Building the Kantorovich potential of five electrons on 11 sites of a triangular lattice

A finite lattice model has five electrons, at most one per site. Along two unit vectors at 60°, the sites are A (1,0), B (1,1), C (2,1), D (3,1), E (1,2), F (2,2), G (3,2), H (0,3), J (2,3), K (0,4), L (2,4):

  A
   B C D
    E F G
   H   J
    K   L

The softened Coulomb pair energy 180/(r + 2) is rounded to w = 60, 48, 45, 39, 36, 33, 32, 27 at squared distances r² = 1, 3, 4, 7, 9, 12, 13, 21. The mean occupations are ρ = A 0.4, B 0.6, C 0.2, D 0.6, E 0.2, F 0.6, G 0.6, H 0.4, J 0.6, K 0.4, L 0.4. A plan is a mixture of configurations (lists of occupied sites) with these means, and V is the least mean repulsion of any plan. No quantum state with these occupations has less.

The pair energies are
   B  C  D  E  F  G  H  J  K  L
A 60 48 39 45 39 33 39 32 32 27
B    60 45 60 48 39 48 39 39 32
C       60 60 60 48 45 45 39 36
D          48 60 60 39 48 36 39
E             60 45 60 48 48 39
F                60 48 60 45 45
G                   39 60 39 48
H                      45 60 39
J                         48 60
K                            45

Given any potential u on the sites, call a configuration's repulsion minus its sum of u its net energy. If c is the lowest of the 462 net energies, averaging gives V ≥ c + Σ u_i ρ_i. Start from the Hartree potential Σ_{j≠i} w_ij ρ_j, rounded: u = A 180, B 198, C 243, D 211, E 245, F 232, G 214, H 208, J 217, K 196, L 194. The lowest is ACEGL, with c = 429 − 180 − 243 − 245 − 214 − 194 = −647, so V ≥ −647 + 1052 = 405.

If every lowest configuration has at most k electrons in a set S, but ρ(S) > k, raising u on S by δ gains δ(ρ(S) − k), until a fuller configuration ties. Each step scans many sets for an S with a large gain. It lists the configurations that are lowest, then one that ties with them soonest and its present net energy. A site written twice counts double, and is raised by 2δ.
1. S = BDFG has ρ = 2.4 but gets 1 from ACEGL. BCEGL has 2 there, at 467 − 198 − 243 − 245 − 214 − 194 = −627, so δ = 20. Now u = (180, 218, 243, 231, 245, 252, 234, 208, 217, 196, 194), c = −667, V ≥ 433.
2. S = J has ρ = 0.6 but gets none from ACEGL, BCEGL, BDEGL, BEFGL, CEFGL. ACEGJ has 1 there, at 464 − 180 − 243 − 245 − 234 − 217 = −655, so δ = 12. Now u = (180, 218, 243, 231, 245, 252, 234, 208, 229, 196, 194), c = −667, V ≥ 440.2.
3. S = ADFHJKL has ρ = 3.4 but gets at most 2 from ACEGJ, ACEGL, BCEGL, BDEGL, BEFGL, CEFGL, CEGJK. ADEFL has 4 there, at 441 − 180 − 231 − 245 − 252 − 194 = −661, so δ = 6/2 = 3. Now u = (183, 218, 243, 234, 245, 255, 234, 211, 232, 199, 197), c = −673, V ≥ 444.4.
4. S = ABHJK has ρ = 2.4 but gets at most 2 from ACEGJ, ACEGL, ADEFL, AEFGL, BDEFL, BDEGL, BEFGL, CDEJK, CEFGL, CEGJK. BCGHJ has 3 there, at 468 − 218 − 243 − 234 − 211 − 232 = −670, so δ = 3. Now u = (186, 221, 243, 234, 245, 255, 234, 214, 235, 202, 197), c = −679, V ≥ 445.6.
5. S = ADGHKL has ρ = 2.8 but gets 2 from ACEGJ, BCGHJ, BCGJK, BDFHJ, BDFJK, CDEJK, CEGJK. ACGHJ has 3 there, at 434 − 186 − 243 − 234 − 214 − 235 = −678, so δ = 1. Now u = (187, 221, 243, 235, 245, 255, 235, 215, 235, 203, 198), c = −681, V ≥ 446.4.
6. S = DGJL has ρ = 2.2 but gets 2 from ACEGJ, ACGHJ, ADEJK, BCGHJ, BCGJK, BDFHJ, BDFHL, BDFJK, CDEJK, CEGJK. ADEGJ has 3 there, at 458 − 187 − 235 − 245 − 235 − 235 = −679, so δ = 2. Now u = (187, 221, 243, 237, 245, 255, 237, 215, 237, 203, 200), c = −685, V ≥ 446.8.
7. S = FG has ρ = 1.2 but gets at most 1 from ACEGJ, ACGHJ, ADEGJ, ADEJK, BCGHJ, BCGJK, BDEGJ, BDEGL, BDFHJ, BDFHL, BDFJK, BDGHJ, CDEJK, CEGJK. AEFGL has 2 there, at 441 − 187 − 245 − 255 − 237 − 200 = −683, so δ = 2. Now u = (187, 221, 243, 237, 245, 257, 239, 215, 237, 203, 200), c = −687, V ≥ 447.2.
8. S = ADGHJKKLL has ρ = 4.2 but gets at most 4 from ACEGJ, ACGHJ, ADEGJ, AEFGL, BCGHJ, BCGJK, BDEGJ, BDEGL, BDFHJ, BDFHL, BDFJK, BDGHJ, CEGJK. ADEGK has 5 there, at 425 − 187 − 237 − 245 − 239 − 203 = −686, so δ = 1. Now u = (188, 221, 243, 238, 245, 257, 240, 216, 238, 205, 202), c = −691, V ≥ 447.4.

No set is short now, yet the lowest configurations still can't be mixed into ρ. Maximizing over all potentials at once, a linear program, gives u = (197, 229, 242, 238, 239, 256, 240, 211, 242, 201, 207), c = −698 and V ≥ 447.6. Its lowest configurations do yield a plan, which attains that bound:
probability | configuration | repulsion | sum of u
0.2 | ACGJK | 48 + 33 + 32 + 32 + 48 + 45 + 39 + 60 + 39 + 48 = 424 | 1122
0.2 | AEFGL | 45 + 39 + 33 + 27 + 60 + 45 + 39 + 60 + 45 + 48 = 441 | 1139
0.2 | BDFHL | 45 + 48 + 48 + 32 + 60 + 39 + 39 + 48 + 45 + 39 = 443 | 1141
0.2 | BDFJK | 45 + 48 + 39 + 39 + 60 + 48 + 36 + 60 + 45 + 48 = 468 | 1166
0.2 | BDGHJ | 45 + 39 + 48 + 39 + 60 + 39 + 48 + 39 + 60 + 45 = 462 | 1160
Hence V = 0.2·424 + 0.2·441 + 0.2·443 + 0.2·468 + 0.2·462 = 447.6, which is 77.96 below the mean field, Σ_{i<j} w_ij ρ_i ρ_j = 525.56. Relative to that 77.96, the gap was 55% initially, 9.5% after step 2, 2.6% after step 4, 1.0% after step 6 and 0.26% after step 8.

A state with this density exceeds V by its mean net energy above c. The next configurations are BDEJL (1 above), BDFKL (1 above), BDGHL (1 above), BDGJK (1 above), BFGHL (1 above) and ACEGJ (2 above), which ties with six others. So any state with this density, quantum or classical, whose repulsion is at most 447.7 has at least 90% of its probability on the 14 lowest ones.